A moment hierarchy for spins 1 on a gyroelongated square bicupola

All 24 sites have spin s = 1. H = Σ J Sᵢ·Sⱼ over 56 bonds:
J = 1 on the path 1–2–…–16, 1–8, 1–9, 1–10, 1–17, 2–10, 2–11, 2–17, 3–11, 3–12, 3–18, 4–12, 4–13, 4–18, 5–13, 5–14, 5–19, 6–14, 6–15, 6–19, 7–15, 7–16, 7–20, 8–16, 8–20, 9–16, 9–21, 10–21, 11–22, 12–22, 13–23, 14–23, 15–24, 16–24, 17–18, 17–20, 18–19, 19–20, 21–22, 21–24, 22–23, 23–24
It has 2.8×10¹¹ states and 8 site symmetries. Enclose its ground-state energy E₀.

Bounds are rounded outwards (lower ones down, upper ones up). Gaps and percentages come from the printed bounds.

Luttinger–Tisza. As a matrix, J + diag(μ) ⪰ 0 for μ = 2.91 on {1,3,5,7,10,12,14,16}, 1.82 on {2,4,6,8,9,11,13,15} and 3.55 on {17…24}. Then H + ½Σ μSᵢ² is a sum of squares, and E₀ ≥ −½Σ μ s(s+1) = −½(8×2.91×2 + 8×1.82×2 + 8×3.55×2) ≥ −66.240. With s² instead, unentangled states have ⟨H⟩ ≥ −33.120.

Or split H into solvable pieces and their symmetry images, and add up the minima. S(A) sums the spins on the sites A:
  0.5 S₁·S(8,9,10) ≥ −0.5×1×(3 + 1) = −2 [8 images]
  S(17,19)·S(18,20) ≥ −2×(2 + 1) = −6; likewise S(21,23)·S(22,24)
  0.5 S(1,2,17)² ≥ 0 [8 images]
  0.25 S(1,8,9)² ≥ 0 [8 images]
Pairs in several pieces get their full J: 2×0.5 = 1 on 1–8, 1–9, 1–10, 2–11 (and pairs equivalent by symmetry). Subtract the squares' s(s+1) terms, 18×2 = 36. So E₀ ≥ −8×2 − 2×6 − 36 = −64. Luttinger–Tisza's optimum would make S(17,19)·S(18,20) ≈ −7.9, below its minimum.

Singlets on 1–17, 2–10, 3–18, 4–12, 5–19, 6–14, 7–20, 8–16, 9–21, 11–22, 13–23, 15–24 give E₀ ≤ −12×2 = −24.

Matrix-product states of spin 0 keeping 10, 30, 100 and 300 multiplets (59 s) certify E₀ ≤ −39.805, −41.473, −42.566 and −42.678. From below, minimize ⟨H⟩ over moments that obey ⟨O†O⟩ ≥ 0 for O in a growing span of operators, and two commutator conditions that any ground state meets. Quadratics are Sᵢ·Sⱼ, Sᵢ×Sⱼ and the symmetric traceless tensors SᵢᵃSⱼᵇ (also with i = j). Gaps are relative to the best trial energy, −42.678:
  the identity and the 24 spins, which is Luttinger–Tisza with the best μ (42 moments, <0.1 s): E₀ ≥ −66.086, gap 55%
  + quadratics on the 56 bonds (791 moments, 0.6 s): E₀ ≥ −45.313, gap 6.2%
  + ⟨[H, Sᵢ·Sⱼ×Sₖ]⟩ = 0 on connected sites, where it needs no new moments (791 moments, 0.7 s): no gain at this precision
  + ⟨[O†, [H, O]]⟩ ≥ 0 on bonds (803 moments, 2 s): no gain at this precision
So −1.8881 ≤ E₀/24 ≤ −1.7782. Entanglement gains at least −33.12 + 42.678 = 9.558, and the enclosure's width, 2.635, is 28% of that.

The quadratics gain 20.773 in reaching −45.313. That bound falls to −48.595 (16% of the gain lost) without Sᵢ·Sⱼ, falls to −60.541 (73% of the gain lost) without Sᵢ×Sⱼ and barely changes without the tensors.

Uncertified mean ⟨Sᵢ·Sⱼ⟩ in the last relaxation (trial state in brackets), for 68 of the 276 pairs:
  distance 1: −0.096 (0.484) on 8 pairs like 1–2, −1.130 (−1.302) on 8 pairs like 1–8, −0.774 (−1.234) on 8 pairs like 1–9, −0.900 (−0.792) on 4 pairs like 1–10, −0.928 (−0.978) on 8 pairs like 1–17, −0.227 (0.785) on 4 pairs like 2–11, −0.961 (−1.152) on 8 pairs like 2–17
  distance 2: −0.468 (−0.527) on 8 pairs like 1–3
  distance 3: −0.215 (−0.485) on 8 pairs like 1–4
  distance 4: 0.334 (0.523) on 4 pairs like 1–5
The pieces' gap of 50% arises as the trial state's unrounded correlations give 0.5 S₁·S(8,9,10) ≈ −1.66 against −2, S(17,19)·S(18,20) ≈ −4.6 against −6, 0.5 S(1,2,17)² ≈ 1.4 against 0 and 0.25 S(1,8,9)² ≈ 0.62 against 0.

With ⟨H⟩ at most the trial energy, quadratics and commutators certify that in any ground state ⟨Sᵢ·Sⱼ⟩, averaged over the 4 pairs like 2–11, is in [−1.591, 1], which leaves its sign open. Likewise S(S+1) ≤ 55.2, so the total spin is at most 6.